Stark shift of 1H-phosphirene at 40 kV/cm

Treat 1H-phosphirene (SMILES C1=CP1) as a rigid rotor with principal axes a, b and c, ignoring nuclear spin. Its calculated dipole (B3LYP/def2-SVPD) is 1.34 D along the a axis and 0.41 D along the c axis. With no angular momentum about the field, a state is a function of the field's direction n = (x, y, z) in the frame (a, b, c). In GHz, with its rounded rotational constants, a coupling of 0.5034 per D·kV/cm and L = −i n×∇ on the unit sphere,

H = 29.9 L_x² + 10.3 L_y² + 8.16 L_z² − 27x − 8.3z.

Bound its lowest eigenvalue E, and how well 40 kV/cm orients the dipole. All claims are about this model, not about experiment.

Bounds, including derived ones and any figure marked "at least", are rounded outwards (lower ones down, upper ones up), and the field term's minimum is rounded down. Gaps and percentages come from the printed bounds.

The field term alone gives E ≥ −28.2470. To use the kinetic energy, take Barta's bound E ≥ min Hψ/ψ with ψ = exp(k·n). The linear part of this local energy is (18.46k_x − 27)x + (40.2k_z − 8.3)z, when k_y = 0, and the rest is −29.9(n×k)_x² − 10.3(n×k)_y² − 8.16(n×k)_z². Cancelling the linear part, with k ≈ (1.46, 0, 0.206), proves E ≥ −22.5. The better choice k = (0.9, 0, 0.16) has

Hψ/ψ ≈ −10.386x − 1.868z − 0.264x² + 2.966xz − 7.375y² − 8.343z².

Add 8.63(x² + y² + z² − 1), which is zero, and complete the squares:

8.366(x + 0.1773z − 0.6207)² + 1.255y² + 0.02405(z − 0.5559)² − 11.861.

Done in exact fractions, this gives E ≥ −11.87.

From above, k = (1.1, 0, 0.18) has |⟨n⟩| = coth 2|k| − 1/(2|k|) = 0.574851, with |k| = 1.11463, and energy (0.574851/1.11463)(9.23·1.1² + 20.1·0.18² − 27·1.1 − 8.3·0.18). Hence E ≤ −9.992.

For a convergent ladder, keep the spherical harmonics up to J, and within the rest replace the field term by its minimum, about −28.2470. That lowers H and leaves only shell J + 1 coupled; higher shells lie above 8.16(J + 2)(J + 3) − 28.2470. At J = 0 the coupled levels solve E = −27²/[3(−9.79 − E)] − 8.3²/[3(11.95 − E)], the rest of shell 1 lies at 9.81, and the bound is the least of all these.

J | lower | Ritz (upper) | gap/|E| | time
0 | −22 | 0 | 218% | 4 ms
1 | −10.7 | −9.2 | 15% | 4 ms
2 | −10.082 | −10.054 | 0.28% | 5 ms
3 | −10.07575 | −10.07554 | 0.0021% | 6 ms
4 | −10.075719 | −10.075718 | 9.9×10⁻⁶% | 7 ms

So the exponentials miss E by 18% from below and 0.83% from above, and the ladder passes them at J = 1 and J = 2. Second-order perturbation theory, −(27²/18.46 + 8.3²/40.2)/3 = −13.73, is too low by at least 3.6. Harmonic libration about the field, with quanta 23.81 and 24.12, gives half their sum less 28.2470, or −4.28, too high by at least 5.7. Taken alone, the dipole along a gives [−9.6883, −9.6882] and the dipole along c gives [−0.56573, −0.56572]; their sum is too low by at least 0.17.

E is concave in the field, and its slope against the relative field is −√(27² + 8.3²)⟨cos⟩, for the angle between dipole and field. At 39.6 and 40.4 kV/cm it is at least −9.91486 and −10.23722, against at most −10.07571 midway. So (−9.91486 + 10.07571)/0.01 ≤ √(27² + 8.3²)⟨cos⟩ ≤ (−10.07571 + 10.23722)/0.01, and for 1H-phosphirene ⟨cos⟩ lies in [0.5694, 0.5718]. The last Ritz state has ⟨n⟩ = (0.568, 0, 0.093), uncertified, for a dipole along (0.956, 0, 0.294). The next eigenvalue of this H, 18.46 above E without a field, lies in [22.14036, 22.14039] by the last row's matrices, which is 32.2160 to 32.2162 above it.

Gaps and ratios use the printed bounds unless stated. Intermediate decimals and uncertified values are each rounded from full precision. The comparisons with E use the table's best bounds, which are tighter than the worked exponentials'.